(A + E)⊗e pseudo-Jahn–Teller model with a state-dependent frequency and anharmonicity: lowest level of a sector

A level |s⟩ (σz = −1) and two degenerate levels |i⟩ (σz = +1) are mixed by two degenerate vibrations aᵢ. Their number of quanta, N = Σaᵢ†aᵢ, has no cut-off, and in units of one quantum
H = N + 0.25σz − 0.1σzN + 0.02N(N − 1) + 0.4Σᵢ(|s⟩⟨i| + |i⟩⟨s|)(aᵢ + aᵢ†).
Enclose the lowest energy E among the states that H connects to |s⟩ with no quanta.

Bounds, which may include a small safety margin, are rounded outwards (lower ones down, upper ones up). Gaps, misses and percentage errors come from the printed numbers.

Rotations and reflections leave one state for each N: (Σaᵢ†²)ʲ on the starting state for N = 2j, and Σaᵢ†|i⟩⟨s| on that for N = 2j+1. Raising an |s⟩ state gives Σaᵢaᵢ† = N + 2 as the squared norm, and lowering it gives N. In this chain d(n) = ⟨n|H|n⟩ and β(n) = ⟨n−1|H|n⟩², counting sites from 0.
d(2j) = 2j − 0.25 + 0.1(2j) + 0.02(2j)(2j−1) = 0.08j² + 2.16j − 0.25, β(2j) = 0.16(2j).
d(2j+1) = (2j+1) + 0.25 − 0.1(2j+1) + 0.02(2j+1)(2j) = 0.08j² + 1.84j + 1.15, β(2j+1) = 0.16(2j+2).
Thus d = −0.25, 1.15, 1.99, 3.07, 4.39, 5.15, 6.95, 7.39, … and β = 0, 0.32, 0.32, 0.64, 0.64, 0.96, 0.96, 1.28, ….

For any weight q > 0, a link can lower the energy by at most qψ(n)² + (β/q)ψ(n−1)², by a completed square. So H ≥ diag R, with R(n) = d(n) − q(n) − β(n+1)/q(n+1) and q(0) = 0. The weights q(2j) = 0.64(2j) and q(2j+1) = 0.64(2j+2) give
R(2j) = 0.08j² + 2.16j − 0.25 − 0.64(2j) − 0.25 = 0.08j² + 0.88j − 0.5,
R(2j+1) = 0.08j² + 1.84j + 1.15 − 0.64(2j+2) − 0.25 = 0.08j² + 0.56j − 0.38.
So R = −0.5, −0.38, 0.46, 0.26, 1.58, … and E ≥ R(0) = −0.5.

Now keep sites 0 to 3 exact. For the tail, q(2j) = 0.8(2j) and q(2j+1) = 0.8(2j+2) give
R(2j) = 0.08j² + 2.16j − 0.25 − 0.8(2j) − 0.2 = 0.08j² + 0.56j − 0.45,
R(2j+1) = 0.08j² + 1.84j + 1.15 − 0.8(2j+2) − 0.2 = 0.08j² + 0.24j − 0.65.
Beyond site 3, R(n) ≥ R(5) = 0.15 ≥ x = −0.467, so there the pivots of H − x, eliminated inwards by p(n) = d(n) − x − β(n+1)/p(n+1), are at least q(n). From q(4) = 3.2, rounding down:
p(3): 3.537 − 0.64/3.2 → 3.337
p(2): 2.457 − 0.64/3.337 → 2.2652
p(1): 1.617 − 0.32/2.2652 → 1.4757
p(0): 0.217 − 0.32/1.4757 → 0.0001
All are positive, so E ≥ −0.467. The state ψ = (50, −19, 5, −1) has Σψ² = 2887 and Σdψ² = −625 + 415.15 + 49.75 + 3.07 = −157.03, and the links subtract 2(950√0.32 + 95√0.32 + 5√0.64) ≥ 1190.28, so ⟨H⟩ ≤ (−157.03 − 1190.28)/2887 ≤ −0.4666.

The coupling lowers the level by S = d(0) − E ≈ 0.217. Each row is a separate certificate, whose pivots keep more digits than the worked ones.
last site kept | lower (pivots) | upper (chain cut there) | gap/S | time
1 | −0.475 | −0.449 | 0.12 | 3 ms
2 | −0.4670 | −0.4654 | 0.0074 | 3 ms
3 | −0.466863 | −0.466777 | 4.0e-4 | 3 ms
4 | −0.4668350 | −0.4668324 | 1.2e-5 | 3 ms
5 | −0.466834676 | −0.466834594 | 3.8e-7 | 4 ms

The bound −0.5 misses by 15% of S, of which 70% is ⟨R⟩ − R(0) and 30% the dropped squares. Uncertified, ⟨N⟩ ≈ 0.144 and ⟨σz⟩ ≈ −0.745.

Second-order perturbation theory about site 0 gives −0.25 − 0.32/1.4 ≈ −0.4786, which is too low by 5.4% of S. Fourth order adds (0.32/1.4²)(0.32/1.4 − 0.32/2.24) ≈ 0.0140, and the sum, −0.4646, is too high by 1.0% of S.

With the couplings scaled by λ, new round weights, and the miss and S taken from each row's upper bound:
λ | bound from the least R | E | its miss/S
0.25 | −0.26600 | [−0.26424, −0.26423] | 12%
0.5 | −0.31250 | [−0.30631, −0.30630] | 11%
1.5 | −0.7300 | [−0.7145, −0.7144] | 3.4%
2 | −1.0900 | [−1.0352, −1.0351] | 7.0%
3 | −2.010 | [−1.871, −1.870] | 8.6%